A lower bound worked in full for fluoroacetylene (HCCF), (4e, 4o)

The model geometry is linear, with these bond lengths in Å: C1–C2 1.20; C2–F 1.27; C1–H 1.07. H is the Coulomb Hamiltonian of 4 electrons in the 4 natural orbitals of a ¹A₁ CASSCF/cc-pVDZ solution, with 9 inner orbitals (7 a₁, 1 b₁, 1 b₂) kept full.

Orbitals (C2v labels; main atomic weights):
1 (b₁), 2 (b₂): π(C1–C2); C1 2p 53%, C2 2p 46%
3 (b₁), 4 (b₂): π*(C1–C2); C2 2p 49%, C1 2p 47%

With E_pq = Σ_σ a†_pσ a_qσ, and leaving out the constant energy of the nuclei and inner orbitals, H = Σ h_pq E_pq + ½ Σ (pq|rs)(E_pq E_rs − δ_qr E_ps). The integrals below, rounded to whole millihartrees (mEh), define this finite model, whose lower bounds say nothing about the continuum. Those not related to them by permutation symmetry are zero.
h₁₁ = −1794, h₂₂ = −1794, h₃₃ = −1427, h₄₄ = −1427, h₁₃ = 1, h₂₄ = −1
(11|11) = 492, (22|22) = 492, (33|33) = 541, (44|44) = 541, (11|22) = 452, (11|33) = 501, (11|44) = 465, (22|33) = 465, (22|44) = 501, (33|44) = 499
(12|12) = 20, (13|13) = 142, (14|14) = 14, (23|23) = 14, (24|24) = 142, (34|34) = 21
(12|34) = −18, (13|24) = −114, (13|33) = 11, (13|44) = 10, (14|23) = −14, (14|34) = 1, (23|34) = −1, (24|33) = −10, (24|44) = −11

Enclose its lowest singlet energy E by a trial state and a certificate short enough to check.

Energy bounds are rounded outwards (lower ones down, upper ones up), and floors on eigenvalues and the certificate's constant are rounded down. Gaps come from the printed energies.

The determinant Φ with occupations |2200⟩ has E₀ = 2h₁₁ + 2h₂₂ + (11|11) + (22|22) + 4(11|22) − 2(12|12) = −4424. These orthogonal functions have its spin:
E₃₁E₄₂Φ, with squared norm 4 and coupling to Φ 4(13|24) − 2(14|23) = −428
E₃₁²Φ/2, with coupling to Φ (13|13) = 142, lies −2h₁₁ + 2h₃₃ − (11|11) + (33|33) − 4(11|22) + 4(22|33) + 2(12|12) − 2(23|23) = 847 above it
E₄₂²Φ/2, with coupling to Φ (24|24) = 142
E₃₁²E₄₂²Φ/4, with coupling to Φ 0
On Φ and these, H − E₀ has the lower triangle [0; −428, 4458; 142, −420, 847; 142, −420, 0, 847; 0, −428, 142, 142, 1752]. The coefficients 1, 0.07, −0.13, −0.13, 0.04 give E ≤ −4424 − 70.5464/1.055 ≤ −4490.86. Full CI, which is numerically exact, gives E ≤ −4492.795, so the correlation energy E₀ − E is 68.795 mEh.

On 4 electrons, H is a sum over pairs of K = (h + h′)/3 + v, where h and h′ act on the pair's two electrons and v is their repulsion. A singlet has on average 3 singlet and 3 triplet pairs. Each costs at least K's lowest eigenvalue for its spin (the D condition). The normalized pair 11 has 2×(−1794)/3 + 492 = −704.0, and 12 has (−1794 − 1794)/3 + 452 ± 20. Here are K's blocks, as rounded lower triangles, each with a floor on its eigenvalues that was proved by exact elimination.
Singlet 11, 13, 22, 24, 33, 44: [−704.0; 0.5, −430.7; 20.0, 0, −704.0; 0, −32.0, −0.5, −430.7; 142.0, 16.0, 14.0, −1.4, −410.3; 14.0, 1.4, 142.0, −16.0, 21.0, −410.3] ≥ −772.2
Singlet 12, 14, 23, 34: [−724.0; −0.3, −594.7; 0.3, −132.0, −594.7; −128.0, 11.3, −11.3, −431.3] ≥ −772.2
Triplet 12, 14, 23, 34: [−764.0; −0.3, −622.7; −0.3, 96.0, −622.7; −100.0, 9.3, 9.3, −473.3] ≥ −795.2
Triplet 13, 24: [−714.7; −4.0, −714.7] ≥ −718.7
So E ≥ −3×772.2 − 3×795.2 = −4702.2, a gap of 304% of the correlation energy.

Holes give the Q condition. The full shell has the Fock elements F₁₁ = −1794 + 492 + 2×452 − 20 + 2×501 − 142 + 2×465 − 14 = 1358, F₂₂ = −1794 + 492 + 2×452 − 20 + 2×465 − 14 + 2×501 − 142 = 1358, F₃₃ = −1427 + 541 + 2×501 − 142 + 2×465 − 14 + 2×499 − 21 = 1867, F₄₄ = −1427 + 541 + 2×465 − 14 + 2×501 − 142 + 2×499 − 21 = 1867, F₁₃ = 31 and F₂₄ = −31, and the energy tr(h + F) = 8. Its 4 holes have −F for h and the same repulsion, and form 3 singlet and 3 triplet pairs.
Singlet 11, 13, 22, 24, 33, 44: [−413.3; −14.6, −432.0; 20.0, 0, −413.3; 0, −32.0, 14.6, −432.0; 142.0, 0.9, 14.0, −1.4, −703.7; 14.0, 1.4, 142.0, −0.9, 21.0, −703.7] ≥ −773.1
Singlet 12, 14, 23, 34: [−433.3; 10.3, −596.0; −10.3, −132.0, −596.0; −128.0, 0.7, −0.7, −724.7] ≥ −773.1
Triplet 12, 14, 23, 34: [−473.3; 10.3, −624.0; 10.3, 96.0, −624.0; −100.0, −1.3, −1.3, −766.7] ≥ −797.6
Triplet 13, 24: [−716.0; −4.0, −716.0] ≥ −720.0
So E ≥ 8 − 3×773.1 − 3×797.6 = −4704.1, a gap of 307%.

Subtracting squares first does better. Let γ_pq = ⟨E_pq⟩ and Γ_pq,rs = Σ_στ ⟨a†_pσ a†_qτ a_sτ a_rσ⟩ = Γ_qp,sr = Γ_rs,pq in a real state, so that ⟨H⟩ = Σ h_pq γ_pq + ½ Σ (pr|qs) Γ_pq,rs. ‖B‖² is ⟨B†B⟩ summed over any spin components, P†_pq = a†_p↑a†_q↓ + a†_q↑a†_p↓ (one term if p = q), and σ_pq = a†_p σ a_q with Pauli's matrices.
s₁ = ‖E₂₄ − E₁₃ + 0.29E₄₂ − 0.29E₃₁‖² = 0.0841γ₁₁ + 0.0841γ₂₂ + γ₃₃ + γ₄₄ + 1.0841Γ₁₃,₃₁ + 1.0841Γ₂₄,₄₂ + 0.58Γ₁₁,₃₃ − 1.16Γ₁₂,₃₄ − 2.1682Γ₁₄,₃₂ + 0.58Γ₂₂,₄₄
s₂ = ‖P†₁₁ + P†₂₂ + 0.16P†₃₃ + 0.16P†₄₄‖² = 2.0512 − γ₁₁ − γ₂₂ − 0.0256γ₃₃ − 0.0256γ₄₄ + 0.5Γ₁₁,₁₁ + 0.5Γ₂₂,₂₂ + 0.0128Γ₃₃,₃₃ + 0.0128Γ₄₄,₄₄ + Γ₁₁,₂₂ + 0.16Γ₁₁,₃₃ + 0.16Γ₁₁,₄₄ + 0.16Γ₂₂,₃₃ + 0.16Γ₂₂,₄₄ + 0.0256Γ₃₃,₄₄
s₃ = ‖E₃₄ − E₄₃ + 0.93E₂₁ − 0.93E₁₂‖² = 0.8649γ₁₁ + 0.8649γ₂₂ + γ₃₃ + γ₄₄ + 1.7298Γ₁₂,₂₁ + 2Γ₃₄,₄₃ − 1.7298Γ₁₁,₂₂ + 3.72Γ₁₃,₂₄ − 3.72Γ₁₄,₂₃ − 2Γ₃₃,₄₄
s₄ = ‖σ₂₄ − σ₁₃ + 0.19σ₃₁ − 0.19σ₄₂‖² = 0.1083γ₁₁ + 0.1083γ₂₂ + 3γ₃₃ + 3γ₄₄ − 2.0722Γ₁₃,₁₃ − 1.0361Γ₁₃,₃₁ − 2.0722Γ₂₄,₂₄ − 1.0361Γ₂₄,₄₂ + 1.14Γ₁₁,₃₃ − 0.76Γ₁₂,₃₄ − 1.52Γ₁₂,₄₃ + 4.1444Γ₁₄,₂₃ + 2.0722Γ₁₄,₃₂ + 1.14Γ₂₂,₄₄
s₅ = ‖E₂₃ − E₁₄‖² = γ₃₃ + γ₄₄ + Γ₁₄,₄₁ + Γ₂₃,₃₂ − 2Γ₁₃,₄₂
s₆ = ‖E₁₃ + E₂₄ − 0.03E₃₁ − 0.03E₄₂‖² = 0.0009γ₁₁ + 0.0009γ₂₂ + γ₃₃ + γ₄₄ + 1.0009Γ₁₃,₃₁ + 1.0009Γ₂₄,₄₂ − 0.06Γ₁₁,₃₃ − 0.12Γ₁₂,₃₄ + 2.0018Γ₁₄,₃₂ − 0.06Γ₂₂,₄₄
s₇ = ‖E₃₄ + E₄₃ − 0.94E₁₂ − 0.94E₂₁‖² = 0.8836γ₁₁ + 0.8836γ₂₂ + γ₃₃ + γ₄₄ + 1.7672Γ₁₂,₂₁ + 2Γ₃₄,₄₃ + 1.7672Γ₁₁,₂₂ − 3.76Γ₁₃,₂₄ − 3.76Γ₁₄,₂₃ + 2Γ₃₃,₄₄
s₈ = ‖P†₂₂ − P†₁₁ + 0.12P†₄₄ − 0.12P†₃₃‖² = 2.0288 − γ₁₁ − γ₂₂ − 0.0144γ₃₃ − 0.0144γ₄₄ + 0.5Γ₁₁,₁₁ + 0.5Γ₂₂,₂₂ + 0.0072Γ₃₃,₃₃ + 0.0072Γ₄₄,₄₄ − Γ₁₁,₂₂ + 0.12Γ₁₁,₃₃ − 0.12Γ₁₁,₄₄ − 0.12Γ₂₂,₃₃ + 0.12Γ₂₂,₄₄ − 0.0144Γ₃₃,₄₄

In ⟨H⟩ − 175.4s₁ − 55s₂ − 21s₃ − 17.6s₄ − 41.8s₅ − 57.5s₆ − 9s₇ − 16s₈, these coefficients change:
constant: −2.0512×55 − 2.0288×16 ≥ −145.28
γ₁₁: −1794 − 0.0841×175.4 + 55 − 0.8649×21 − 0.1083×17.6 − 0.0009×57.5 − 0.8836×9 + 16 ≈ −1765.82
γ₂₂: −1794 − 0.0841×175.4 + 55 − 0.8649×21 − 0.1083×17.6 − 0.0009×57.5 − 0.8836×9 + 16 ≈ −1765.82
γ₃₃: −1427 − 175.4 + 0.0256×55 − 21 − 3×17.6 − 41.8 − 57.5 − 9 + 0.0144×16 ≈ −1782.86
γ₄₄: −1427 − 175.4 + 0.0256×55 − 21 − 3×17.6 − 41.8 − 57.5 − 9 + 0.0144×16 ≈ −1782.86
Γ₁₁,₁₁: 246 − 0.5×55 − 0.5×16 = 210.5
Γ₁₂,₂₁: 20 − 1.7298×21 − 1.7672×9 ≈ −32.23
Γ₁₃,₁₃: 501 + 2.0722×17.6 ≈ 537.47
Γ₁₃,₃₁: 142 − 1.0841×175.4 + 1.0361×17.6 − 1.0009×57.5 ≈ −87.47
Γ₁₄,₄₁: 14 − 41.8 = −27.8
Γ₂₂,₂₂: 246 − 0.5×55 − 0.5×16 = 210.5
Γ₂₃,₃₂: 14 − 41.8 = −27.8
Γ₂₄,₂₄: 501 + 2.0722×17.6 ≈ 537.47
Γ₂₄,₄₂: 142 − 1.0841×175.4 + 1.0361×17.6 − 1.0009×57.5 ≈ −87.47
Γ₃₃,₃₃: 270.5 − 0.0128×55 − 0.0072×16 ≈ 269.68
Γ₃₄,₄₃: 21 − 2×21 − 2×9 = −39
Γ₄₄,₄₄: 270.5 − 0.0128×55 − 0.0072×16 ≈ 269.68
Γ₁₁,₂₂: 20 − 55 + 1.7298×21 − 1.7672×9 + 16 ≈ 1.42
Γ₁₁,₃₃: 142 − 0.58×175.4 − 0.16×55 − 1.14×17.6 + 0.06×57.5 − 0.12×16 ≈ 12.93
Γ₁₁,₄₄: 14 − 0.16×55 + 0.12×16 = 7.12
Γ₁₂,₃₄: −228 + 1.16×175.4 + 0.76×17.6 + 0.12×57.5 = −4.26
Γ₁₂,₄₃: −28 + 1.52×17.6 ≈ −1.25
Γ₁₃,₂₄: −36 − 3.72×21 + 3.76×9 = −80.28
Γ₁₃,₄₂: −28 + 2×41.8 = 55.6
Γ₁₄,₂₃: −36 + 3.72×21 − 4.1444×17.6 + 3.76×9 ≈ 3.02
Γ₁₄,₃₂: −228 + 2.1682×175.4 − 2.0722×17.6 − 2.0018×57.5 ≈ 0.73
Γ₂₂,₃₃: 14 − 0.16×55 + 0.12×16 = 7.12
Γ₂₂,₄₄: 142 − 0.58×175.4 − 0.16×55 − 1.14×17.6 + 0.06×57.5 − 0.12×16 ≈ 12.93
Γ₃₃,₄₄: 21 − 0.0256×55 + 2×21 − 2×9 + 0.0144×16 ≈ 43.82
Sharing each, unrounded, among its equal moments gives new integrals, and a new K.
Singlet 11, 13, 22, 24, 33, 44: [−756.22; 0.47, −732.89; 1.42, 0, −756.22; 0, −12.34, −0.47, −732.89; 12.93, 16.03, 7.12, −1.41, −649.21; 7.12, 1.41, 12.93, −16.03, 43.82, −649.21] ≥ −758.23
Singlet 12, 14, 23, 34: [−757.45; −0.33, −745.70; 0.33, 1.87, −745.70; −2.75, 11.33, −11.33, −728.57] ≥ −758.23
Triplet 12, 14, 23, 34: [−692.99; −0.33, −690.10; −0.33, 1.15, −690.10; −1.51, 9.33, 9.33, −650.57] ≥ −693.06
Triplet 13, 24: [−557.96; −67.94, −557.96] ≥ −625.90
So E ≥ −145.28 − 3×758.23 − 3×693.06 = −4499.15, a gap of 9.2%, and with the short trial state −4499.15 ≤ E ≤ −4490.86.

What each square buys, with the weights optimized afresh each time:
square | E ≥ with those up to it | E ≥ with all but it
s₁ | −4535.4 | −4680.7
s₂ | −4505.5 | −4531.1
s₃ | −4504.9 | −4500.9
s₄ | −4504.7 | −4504.5
s₅ | −4503.2 | −4501.6
s₆ | −4499.5 | −4502.8
s₇ | −4498.7 | −4499.5
s₈ | −4498.0 | −4498.7

A semidefinite program over all squares of aa, a†a† and a†a (DQG) certifies −4494.86 (a gap of 3.0%, in 0.02 s). Adding T1 and T2′, the sums of two squares of cubic operators whose three-electron terms cancel, gives −4493.394 (a gap of 0.87%, in 0.04 s).